Two-sided bounds on the four lowest ¹D levels of the two-electron ion with Z = 1.25

Two electrons move in continuous space around a fixed nucleus of charge 1.25. In atomic units,
H = p₁²/2 + p₂²/2 − 1.25/r₁ − 1.25/r₂ + 1/r₁₂.
The ¹D sector has L = 2, even parity and symmetry in the positions of 1 and 2. Its continuum starts at E∞ = −0.78125, the 1s energy of the one-electron ion. Enclose its lowest levels E₁ ≤ E₂ ≤ E₃ ≤ E₄, relative to the binding energies Bₖ = E∞ − Eₖ.

Bounds and the final ranges are rounded outwards (lower ends down, upper ends up). Gaps, shortfalls and percentages in the text come from the printed numbers, unless stated otherwise.

Dropping the repulsion. Removing the positive term 1/r₁₂ lowers every level and leaves the hydrogenic energies −0.78125/n₁² − 0.78125/n₂², of which those with both particles above 1s lie in the continuum. So E₁ ≥ −0.86805556 (1s3d), E₂ ≥ −0.83007813 (1s4d), E₃ ≥ −0.81250000 (1s5d), E₄ ≥ −0.80295139 (1s6d) and E₅ ≥ −0.79719388 (1s7d). These products are symmetrized. The radial functions begin 1s ∝ exp(−1.25r), 3d ∝ r² exp(−(5/12)r), 4d ∝ r²(1 − (5/48)r) exp(−0.3125r), 5d ∝ r²(1 − (1/6)r + 0.00595r²) exp(−0.25r) and 6d ∝ r²(1 − (5/24)r + 0.0124r² − 2.15e-4r³) exp(−(5/24)r).

Bazley's projection. Part of the repulsion can be put back: summed over the lowest j of these states, Cauchy–Schwarz gives 1/r₁₂ ≥ Σ |m⟩(D⁻¹)ₘₙ⟨n| with Dₘₙ = ⟨m|r₁₂|n⟩. For 1s3d, 1s4d, 1s5d and 1s6d,
D ≈ [8.49, −2.69, −1.05, −0.615; −2.69, 16.9, −4.93, −1.93; −1.05, −4.93, 27.6, −7.60; −0.615, −1.93, −7.60, 40.8],
D⁻¹ ≈ [0.127, 0.0238, 0.0105, 0.00499; 0.0238, 0.0680, 0.0148, 0.00633; 0.0105, 0.0148, 0.0416, 0.00862; 0.00499, 0.00633, 0.00862, 0.0265],
whose diagonal keeps 91%, 87%, 83% and 76% of their mean repulsions 0.139, 0.0782, 0.0501 and 0.0348. Adding such a matrix, unrounded, to the j energies and diagonalizing gives the bounds below, for some of the j tried. States left out keep their energies, and are named in brackets where they set a bound.
j | up to | E₁ ≥ | E₂ ≥ | E₃ ≥ | E₄ ≥ | E₅ ≥
1 | 1s3d | −0.83007813 (1s4d) | −0.81250000 (1s5d) | −0.80295139 (1s6d) | −0.79719388 (1s7d) | −0.79345704 (1s8d)
2 | 1s4d | −0.81250000 (1s5d) | −0.80295139 (1s6d) | −0.79719388 (1s7d) | −0.79345704 (1s8d) | −0.79089507 (1s9d)
4 | 1s6d | −0.79719388 (1s7d) | −0.79345704 (1s8d) | −0.79089507 (1s9d) | −0.78906250 (1s10d) | −0.78770662 (1s11d)
5 | 1s7d | −0.79345704 (1s8d) | −0.79089507 (1s9d) | −0.78906250 (1s10d) | −0.78770662 (1s11d) | −0.78667535 (1s12d)
6 | 1s8d | −0.79089507 (1s9d) | −0.78906250 (1s10d) | −0.78770662 (1s11d) | −0.78667535 (1s12d) | −0.78587279 (1s13d)
12 | 1s14d | −0.78474738 | −0.78472223 (1s15d) | −0.78430176 (1s16d) | −0.78395329 (1s17d) | −0.78366127 (1s18d)
27 | 1s29d | −0.78474738 | −0.78321373 | −0.78250543 | −0.78212120 | −0.78211806 (1s30d)
28 | 1s30d | −0.78474738 | −0.78321373 | −0.78250543 | −0.78212120 | −0.78206296 (1s31d)
30 | 1s32d | −0.78474738 | −0.78321373 | −0.78250543 | −0.78212120 | −0.78196741 (1s33d)
31 | 1s33d | −0.78474738 | −0.78321373 | −0.78250543 | −0.78212120 | −0.78192583 (1s34d)
32 | 1s34d | −0.78474738 | −0.78321373 | −0.78250543 | −0.78212120 | −0.78188974
40 | 1s42d | −0.78474738 | −0.78321373 | −0.78250543 | −0.78212120 | −0.78188974

Temple and Lehmann. Take the bound on E₅, rounded down, as ρ = −0.78189. No level lies between E₄ and ρ, so (H − E₄)(H + 0.78189) ≥ 0. Any ψ with ⟨H⟩ < −0.78189 and variance σ² then gives E₄ ≥ ⟨H⟩ − σ²/(−0.78189 − ⟨H⟩). Temple's bound uses the fourth Rayleigh–Ritz function, and Lehmann's the function that maximizes the right-hand side, among
ψ = [w₂²P(Ω) + w₁w₂P(Ω − 2) + w₁²P(Ω − 4)] exp(−1.25r₁ − 0.028r₂) + [w₂²P(Ω − 2) + w₁w₂P(Ω − 3)] exp(−0.96r₁ − 0.96r₂) + (1 ↔ 2),
where wⱼ = xⱼ + iyⱼ, and each P(n) is any polynomial of degree n in r₁, r₂, r₁₂ (absent for n < 0). For φ = w₂² exp(−1.25r₁ − 0.028r₂), with θᵢ the angle at particle i,
Hφ/φ ≈ −0.781642 − 1.166/r₂ + 1/r₁₂,
[H, r₁₂]φ/φ ≈ −4/r₁₂ + 1.25 cos θ₁ + 0.028 cos θ₂ + 2w₁/(w₂r₁₂),
so a factor 1 + 0.5r₁₂ cancels φ's pole at r₁₂ = 0. The table gives the Ritz upper bound, that function's variance, the two lower bounds, and the gap from Lehmann to Ritz.
Ω | terms | Ritz | σ² | Temple | Lehmann | gap/B₄ | seconds
1 | 4 | 0.25850 | 2.17 | – | – | – | 0.02
2 | 12 | −0.35739 | 0.250 | – | – | – | 0.05
3 | 29 | −0.781954 | 4.43e-8 | −0.78265 | −0.78215 | 0.23 | 0.1
4 | 59 | −0.782034 | 6.81e-8 | −0.78251 | −0.78215 | 0.13 | 0.3
5 | 107 | −0.782082 | 9.77e-8 | −0.78260 | −0.782130 | 0.055 | 0.7
6 | 177 | −0.782106 | 1.13e-7 | −0.78263 | −0.782124 | 0.021 | 2
7 | 274 | −0.7821153 | 8.90e-8 | −0.78252 | −0.7821231 | 0.0090 | 5
Up to Ω = 2 the Ritz value exceeds −0.78189, so no lower bound is given. Interval arithmetic certifies −0.7821231 ≤ E₄ ≤ −0.7821153, and the upper bound gives the scale B₄ ≈ 0.0008653.

A certificate of 11 terms:
ψ = (1 − 0.0383r₂ − 0.0000501r₁₂ + 0.000416r₂² + 0.000000411r₁₂² − 0.00000131r₂³ − 0.00000000149r₂r₁₂²) w₂² exp(−1.25r₁ − 0.028r₂) + (−0.00111 + 0.0000104r₁₂) w₁w₂ exp(−1.25r₁ − 0.028r₂) + (−0.942r₂ + 0.865r₁₂) w₂² exp(−0.96r₁ − 0.96r₂) + (1 ↔ 2)
has ⟨H⟩ ≈ −0.7819932 and σ² ≈ 1.59e-8. Subtracting 1.59e-8/0.0001032 gives E₄ ≥ −0.782148, which is 0.038 B₄ short of the upper bound. Refitting without each term in turn, with unrounded coefficients, multiplies the shortfall by 2.8, 3.6, 1.0, 4.6, 1.0, 6.1, 1.0, 1.0, 1.0, 1.0, 1.0. With so few terms the bound is still weaker than Bazley's −0.78212120.

Uncertified moments of three trial functions for E₄, where a cusp is the mean logarithmic slope of ψ at contact:
function | Ritz, Ω = 3 | Lehmann, Ω = 3 | Ritz, Ω = 7
⟨r₁⟩ = ⟨r₂⟩ | 161.6 | 156.3 | 103.2
⟨r₁₂⟩ | 321.9 | 311.5 | 205.2
⟨1/r₁₂⟩ | 0.003504 | 0.003372 | 0.006707
cusp in r₁ (Kato's value: −1.25) | −1.250 | −1.250 | −1.250

Level 3. The lower bound on E₄, rounded down, now serves as ρ = −0.782124, with
ψ = [w₂²P(Ω) + w₁w₂P(Ω − 2) + w₁²P(Ω − 4)] exp(−1.25r₁ − 0.044r₂) + [w₂²P(Ω − 2) + w₁w₂P(Ω − 3)] exp(−0.96r₁ − 0.96r₂) + (1 ↔ 2). Its first term has Hφ/φ ≈ −0.782218 − 1.118/r₂ + 1/r₁₂.
Ω | terms | Ritz | σ² | Temple | Lehmann | gap/B₃ | seconds
1 | 4 | −0.0023 | 0.204 | – | – | – | 0.01
2 | 12 | −0.78246 | 1.60e-7 | −0.78294 | −0.78272 | 0.21 | 0.04
3 | 29 | −0.782497 | 2.42e-7 | −0.78315 | −0.782558 | 0.049 | 0.1
4 | 59 | −0.7825001 | 2.09e-7 | −0.78306 | −0.7825096 | 0.0076 | 0.3
5 | 107 | −0.7825003 | 1.30e-7 | −0.78285 | −0.7825094 | 0.0073 | 0.6
6 | 177 | −0.7825004 | 6.99e-8 | −0.78269 | −0.7825091 | 0.0070 | 2
7 | 274 | −0.7825004 | 3.20e-8 | −0.782586 | −0.7825085 | 0.0065 | 5
Up to Ω = 1 the Ritz value exceeds −0.782124, so no lower bound is given. So −0.7825085 ≤ E₃ ≤ −0.7825004, and the upper bound gives the scale B₃ ≈ 0.001250.

A certificate of 10 terms:
ψ = (1 − 0.24r₂ − 0.0025r₁₂ + 0.0063r₂² + 0.000063r₂r₁₂ − 0.000038r₂³ − 0.00000035r₂²r₁₂) w₂² exp(−1.25r₁ − 0.044r₂) + (0.0086 + 0.0017r₁ − 0.00015r₁₂) w₁w₂ exp(−1.25r₁ − 0.044r₂) + (1 ↔ 2)
has ⟨H⟩ ≈ −0.7823604 and σ² ≈ 4.85e-8. Subtracting 4.85e-8/0.0002364 gives E₃ ≥ −0.782566, which is 0.052 B₃ short of the upper bound. Refitted without each term in turn, the shortfall grows by factors of 1.0, 1.2, 1.1, 2.0, 1.1, 3.4, 1.1, 1.0, 1.0, 1.0. With so few terms the bound is still weaker than Bazley's −0.78250543.

Where the slack in E₃ is. By quadrature, each range of the larger distance holds these shares of the Ritz function's probability and variance:
max(r₁, r₂) | probability at Ω = 5 | σ² at Ω = 2 | σ² at Ω = 5
below 0.4 | < 0.1% | < 0.1% | < 0.1%
0.4 to 7 | < 0.1% | 14.5% | 20.9%
7 to 100 | 20.3% | 80.1% | 66.1%
100 to 300 | 79.7% | 5.4% | 11.1%
above 300 | < 0.1% | < 0.1% | 1.9%

Level 2. The lower bound on E₃, rounded down, now serves as ρ = −0.782509, with
ψ = [w₂²P(Ω) + w₁w₂P(Ω − 2) + w₁²P(Ω − 4)] exp(−1.25r₁ − 0.055r₂) + [w₂²P(Ω − 2) + w₁w₂P(Ω − 3)] exp(−0.96r₁ − 0.96r₂) + (1 ↔ 2). Its first term has Hφ/φ ≈ −0.78276 − 1.085/r₂ + 1/r₁₂.
Ω | terms | Ritz | σ² | Temple | Lehmann | gap/B₂ | seconds
1 | 4 | −0.78315 | 3.60e-7 | −0.78372 | −0.78358 | 0.22 | 0.02
2 | 12 | −0.78320 | 5.30e-7 | −0.78397 | −0.78332 | 0.061 | 0.04
3 | 29 | −0.783203 | 4.09e-7 | −0.78380 | −0.783221 | 0.0092 | 0.1
4 | 59 | −0.783203 | 2.55e-7 | −0.78358 | −0.783218 | 0.0077 | 0.3
5 | 107 | −0.783203 | 1.28e-7 | −0.78339 | −0.783218 | 0.0077 | 0.8
6 | 177 | −0.7832039 | 5.58e-8 | −0.783285 | −0.783216 | 0.0062 | 2
7 | 274 | −0.7832040 | 2.03e-8 | −0.783234 | −0.7832128 | 0.0045 | 6
At Ω = 2, by the unrounded values, Lehmann gives up about 2.2e-4 in ⟨H⟩ to cut σ² from 5.30e-7 to 1.60e-7. So −0.7832128 ≤ E₂ ≤ −0.7832040, and the upper bound gives the scale B₂ ≈ 0.001954.

A certificate of 9 terms:
ψ = (r₂ − 0.14r₁₂ − 0.25r₂² + 0.088r₁r₂ − 0.088r₁r₁₂ + 0.0011r₁₂² + 0.0037r₂³ − 0.0014r₁r₂² + 0.0014r₁r₂r₁₂) w₂² exp(−1.25r₁ − 0.055r₂) + (1 ↔ 2)
has ⟨H⟩ ≈ −0.7827944 and σ² ≈ 1.225e-7. Subtracting 1.225e-7/0.0002854 gives E₂ ≥ −0.783224, which is 0.010 B₂ short of the upper bound. Refitted without each term in turn, the shortfall grows by factors of 1.0, 1.2, 2.1, 1.2, 1.2, 1.2, 6.2, 1.2, 1.2. With so few terms the bound is still weaker than Bazley's −0.78321373.

What mattered for E₂. With the space at Ω = 5 restricted in one way at a time, the unrounded bounds lie this far from the unrounded Ritz value at Ω = 7, in units of B₂:
restriction | terms | Ritz above | Lehmann below
full space | 107 | 5.4e-5 | 0.0068
without exp(−0.96r₁ − 0.96r₂) | 80 | 1.4e-4 | 0.0071
no r₁₂ in P | 48 | 2.8e-4 | 0.013
even powers of r₁₂ in P | 68 | 1.6e-4 | 0.0075
P linear in r₁₂ | 78 | 5.6e-5 | 0.0068
P quadratic in r₁₂ | 95 | 5.5e-5 | 0.0068
only the factor w₂² | 76 | 6.6e-5 | 0.0068
exact cusps for each factor and exponential | 77 | 0.031 | 0.0074

Level 1. The lower bound on E₂, rounded down, now serves as ρ = −0.78322, with
ψ = [w₂²P(Ω) + w₁w₂P(Ω − 2) + w₁²P(Ω − 4)] exp(−1.25r₁ − 0.16r₂) + [w₂²P(Ω − 2) + w₁w₂P(Ω − 3)] exp(−0.96r₁ − 0.96r₂) + (1 ↔ 2). Its first term has Hφ/φ ≈ −0.79405 − 0.77/r₂ + 1/r₁₂.
Ω | terms | Ritz | σ² | Temple | Lehmann | gap/B₁ | seconds
0 | 1 | −0.7817 | 5.21e-5 | – | – | – | 0.02
1 | 4 | −0.78403 | 8.69e-6 | −0.795 | −0.7913 | 2.1 | 0.01
2 | 12 | −0.78453 | 4.60e-6 | −0.7881 | −0.78533 | 0.23 | 0.05
3 | 29 | −0.78467 | 2.45e-6 | −0.7864 | −0.78481 | 0.040 | 0.1
4 | 59 | −0.784713 | 9.47e-7 | −0.78535 | −0.784737 | 0.0069 | 0.4
5 | 107 | −0.7847222 | 2.55e-7 | −0.78490 | −0.7847259 | 0.0011 | 0.9
6 | 177 | −0.78472382 | 5.51e-8 | −0.784761 | −0.78472439 | 1.6e-4 | 2
7 | 274 | −0.784724098 | 9.90e-9 | −0.7847307 | −0.784724185 | 2.5e-5 | 6
Up to Ω = 0 the Ritz value exceeds −0.78322, so no lower bound is given. At Ω = 2, by the unrounded values, Lehmann gives up about 7.8e-5 in ⟨H⟩ to cut σ² from 4.60e-6 to 1.07e-6. So −0.784724185 ≤ E₁ ≤ −0.784724098, and the upper bound gives the scale B₁ ≈ 0.003474.

A certificate of 8 terms:
ψ = (1 + 0.11r₂ + 0.039r₁₂ − 0.0067r₁r₂ + 0.0067r₁r₁₂ − 0.0011r₁₂² + 0.00028r₂³ + 0.000012r₁₂³) w₂² exp(−1.25r₁ − 0.16r₂) + (1 ↔ 2)
has ⟨H⟩ ≈ −0.784613 and σ² ≈ 4.15e-7. Subtracting 4.15e-7/0.001393 gives E₁ ≥ −0.78492, which is 0.056 B₁ short of the upper bound. Refitted without each term in turn, the shortfall grows by factors of 2.6, 2.5, 1.8, 2.5, 2.5, 1.4, 29, 1.3. With so few terms the bound is still weaker than Bazley's −0.78474738.

Lehmann's bound on E₁ at Ω = 5, with other proved values of ρ, each rounded down, and its shortfall from the upper bound −0.784724098:
level that ρ bounds, and how | ρ | E₁ ≥ | shortfall/B₁
E₂, Bazley, j = 12 | −0.78472223 | none | –
E₂, as above | −0.78322 | −0.7847259 | 5.2e-4

Bazley's slack. At j = 40, with an eigenvector of about 0.650 1s5d − 0.540 1s6d − 0.435 1s4d + 0.27 1s7d + …, the bound E₁ ≥ −0.78474738 falls short of the best upper bound by 0.0067 B₁. By the unrounded bounds, adding the single state 2p² recovers 1.6% of the shortfall, 2s3d 0.17%, 2p3p 6.2%, 3s3d 0.031%, 3p² 2.0% and 3d² 0.0045%. These gains needn't add, and these states together recover 9.5%.

What follows. Far out, the outer electron feels −0.25/r, so B = 0.03125/ν² defines an effective quantum number ν. For E₃ and E₄ Lehmann's bound is not the best one, and the better one is used for Bₖ. One unit of energy is about 27.211 eV, and the approximate values come from the lower ends. The last 3 columns show how far each lower bound falls short of the best upper one, divided by that level's scale.
k | Bₖ | ≈ Bₖ in eV | ν | no repulsion | Bazley | Lehmann
1 | 0.003474098 to 0.003474185 | 0.0945 | 2.99915 to 2.99919 | 24 | 0.0067 | 2.5e-5
2 | 0.0019540 to 0.0019628 | 0.0532 | 3.990 to 4.000 | 24 | 0.0050 | 0.0045
3 | 0.00125040 to 0.00125543 | 0.0340 | 4.98 to 5.00 | 24 | 0.0040 | 0.0065
4 | 0.00086530 to 0.00087120 | 0.0235 | 5.98 to 6.01 | 24 | 0.0068 | 0.0090